Spin conditions in density-matrix bounds: SeO at 2.8 Å, (8e, 8o)

The bond is stretched from 1.64 to 2.8 Å. H is the Coulomb Hamiltonian of 8 electrons in the 8 natural orbitals of a CASSCF/cc-pVDZ solution, averaged equally over ³A₂ and ¹A₂, with 17 inner orbitals (10 a₁, 1 a₂, 3 b₁, 3 b₂) kept full. This finite model is defined by its integrals in double precision, and its lower bounds say nothing about the continuum.

Orbitals (C2v labels; main atomic weights; outer means beyond the valence shells):
1 (b₂): Se 4pπ
2 (b₁): O 2pπ
3 (a₁): σ; O 2p 54%, Se 4p 46%
4 (b₁): Se 4pπ
5 (b₂): O 2pπ
6 (a₁): σ*; Se 4p 53%, O 2p 46%
7 (a₁): outer O d
8 (a₂): outer O dδ

The determinant Φ with occupations |22211000⟩ and unpaired spins up lies at −2474.4300 hartree. E is H's lowest triplet eigenvalue, in millihartree (mEh) from there, and −E will be called the correlation energy. How much does each way of imposing the spin tighten the lower bound, and can the bounds order the triplet and the singlet of this H?

Energy bounds are rounded outwards (lower ones down, upper ones up). The gaps and percentages that follow come from the printed numbers.

⟨H⟩ is linear in the one- and two-electron density matrices (the moments), so its minimum under conditions that every state obeys is a lower bound, here certified in interval arithmetic. The minimizing moments are called the optimum. With annihilators a, occupations n = a†a and their total N, ⟨B†B⟩ ≥ 0 for any linear combination B of monomials aa (D), a†a† (Q) or a†a (G). For aaa (T1) or a†aa (T2), the three-electron terms cancel in ⟨B†B + BB†⟩ ≥ 0. T2′ is ⟨B†B + CC†⟩ ≥ 0, where C is of type a†aa and B adds single annihilators to it.

Full CI (600 ³A₂ functions) gives a state Ψ with the leading weights |22211000⟩ 0.486, |22111100⟩ 0.311, |22011200⟩ 0.186, |11222000⟩ 0.0060, |11122100⟩ 0.0024, |11022200⟩ 0.0024 and occupations 1.987, 1.983, 1.306, 1.014, 1.012, 0.695, 0.002, 0.001. With such a weight, Φ may lie well above the Hartree–Fock determinant, which would make relative gaps look smaller. Another triplet lies only about 2.9 mEh higher, so an optimum may resemble a mixture of states more than Ψ. Ψ proves E ≤ −162.274 and is numerically exact, so a lower bound's gap to that is its own slack. The lowest singlet (¹A₂, led by |22211000⟩ 0.585, |22011200⟩ 0.229) is at most −165.581, the lowest quintet (⁵B₁, led by |12211100⟩ 0.587, |12111200⟩ 0.285) is at most −154.0 and the lowest septet (⁷A₁, led by |11211110⟩ 0.632, |11111210⟩ 0.368) is at most 2393.4.

With only ⟨X(N − 8)⟩ = 0, for X = 1 or a†a, every spin is admitted, so the singlet caps the bound at −165.581. ⟨X(S_z − 1)⟩ = 0 admits every S ≥ 1. ⟨S²⟩ = 2 on spin-averaged moments admits mixtures, such as 2/3 singlet and 1/3 quintet (2/3×0 + 1/3×6 = 2). Those trial states give 2/3×(−165.581) + 1/3×(−154.0) ≈ −161.7, which is close to E. One can also fix ⟨S²⟩ together with any S_z of the triplet. In the top component, S_z = 1, which is Ψ's and has 5 ↑ and 3 ↓ electrons, ⟨S₋S₊⟩ = 2 − 1×2 = 0, so ⟨XS₊⟩ = 0 as well.

Lower bounds on E, with gaps over the correlation energy:
imposed | moments | DQG | DQG+T1 | DQG+T1+T2′ | seconds | ⟨S²⟩ at DQG
no spin | 319 | −178.39 (9.9%) | −177.06 (9.1%) | −167.99 (3.5%) | 0.1/0.3/2.1 | 2.83
S², averaged | 319 | −178.03 (9.7%) | −176.78 (8.9%) | −167.69 (3.3%) | 0.2/0.4/2.1 | 2.00
S_z = 1 alone | 804 | −170.84 (5.3%) | −167.37 (3.1%) | −163.262 (0.61%) | 0.8/1.4/11 | 3.42
S², S_z = 0 | 804 | −177.92 (9.6%) | −176.62 (8.8%) | −167.55 (3.3%) | 0.6/1.4/8.7 | 2.00
S², S_z = 1, S₊ | 804 | −166.86 (2.8%) | −165.41 (1.9%) | −162.573 (0.18%) | 0.7/1.6/11 | 2.00

The top component closes 71% of the averaged DQG gap.

With S_z = 1 alone, the DQG optimum breaks ⟨XS₊⟩ = 0 for X = a†₆↓a₆↑.
term of XS₊ | Ψ | that optimum
a†₁↑a†₆↓a₆↑a₁↓ | 0.000 | 0.054
a†₂↑a†₆↓a₆↑a₂↓ | 0.000 | 0.060
a†₃↑a†₆↓a₆↑a₃↓ | −0.001 | 0.000
a†₄↑a†₆↓a₆↑a₄↓ | 0.007 | 0.072
a†₅↑a†₆↓a₆↑a₅↓ | −0.007 | 0.096
n₆↓ − n₆↑n₆↓ | 0.001 | 0.119
a†₆↓a†₇↑a₇↓a₆↑ | 0.000 | 0.000
a†₆↓a†₈↑a₈↓a₆↑ | 0.000 | 0.000
sum | 0.000 | 0.401

Even in the top component, the DQG optimum violates T1, for example on orbitals 1, 4 [Se 4pπ] and 5 [O 2pπ]. For B = a₅↓a₄↓a₁↓ (braces are anticommutators), {B†, B} = n₁↓n₄↓n₅↓ + (1−n₁↓)(1−n₄↓)(1−n₅↓) = 1 − n₁↓ − n₄↓ − n₅↓ + n₁↓n₄↓ + n₁↓n₅↓ + n₄↓n₅↓ has the mean 0.001 in Ψ, but −0.026 in that optimum. Alone, this inequality gives E ≥ −166.82, closing 0.9% of the gap.

There too, the DQG optimum violates T2, for example on orbitals 3 [σ], 4 [Se 4pπ] and 6 [σ*]. Take B₁ = a†₄↑a₃↓a₃↑ and B₂ = a†₄↓a₆↓a₃↓.
rounded mean of | Ψ | DQG
{B₁†, B₁} = n₃↑n₃↓(1−n₄↑) + (1−n₃↑)(1−n₃↓)n₄↑ = n₄↑ + n₃↑n₃↓ − n₃↑n₄↑ − n₃↓n₄↑ | 0.189 | 0.187
{B₂†, B₂} = n₃↓(1−n₄↓)n₆↓ + (1−n₃↓)n₄↓(1−n₆↓) | 0.145 | 0.039
{B₁†, B₂} = −[n₃↓ + (1−n₃↓)]a†₃↑a†₄↓a₆↓a₄↑ = −a†₃↑a†₄↓a₆↓a₄↑ | −0.163 | −0.124
In the last column the cross term's size exceeds the Cauchy–Schwarz limit √(0.187×0.039) = 0.085. For B = B₁ + 2B₂, ⟨B†B + BB†⟩ = 0.187 + 4×0.039 − 4×0.124 = −0.153, against 0.117 in Ψ. Alone, this 2×2 block gives E ≥ −166.79, closing 1.5% of the gap.

With averaged moments, the DQG optimum violates T1, for example on orbitals 3 [σ] and 6 [σ*]. For B = a₆↓a₆↑a₃↑, {B†, B} = n₃↑n₆↑n₆↓ + (1−n₃↑)(1−n₆↑)(1−n₆↓) = 1 − n₃↑ − n₆↑ − n₆↓ + n₃↑n₆↑ + n₃↑n₆↓ + n₆↑n₆↓ has the mean 0.001 in the averaged Ψ, but −0.039 in that optimum.

The singlet is bounded with averaged moments and ⟨S²⟩ = 0. With the top component's bounds and the two trial energies, that encloses its height above the triplet.
conditions | singlet ≥ | at least | at most
DQG | −173.92 | −173.92 − (−162.274) = −11.646 | −165.581 − (−166.86) = 1.279
DQG+T1 | −172.45 | −172.45 − (−162.274) = −10.176 | −165.581 − (−165.41) = −0.171
DQG+T1+T2′ | −166.611 | −166.611 − (−162.274) = −4.337 | −165.581 − (−162.573) = −3.008
DQG+T1 proves that the singlet is the lower of the two in these orbitals, and the last rung pins the splitting to a width of 1.329, or 40% of the trial energies' difference.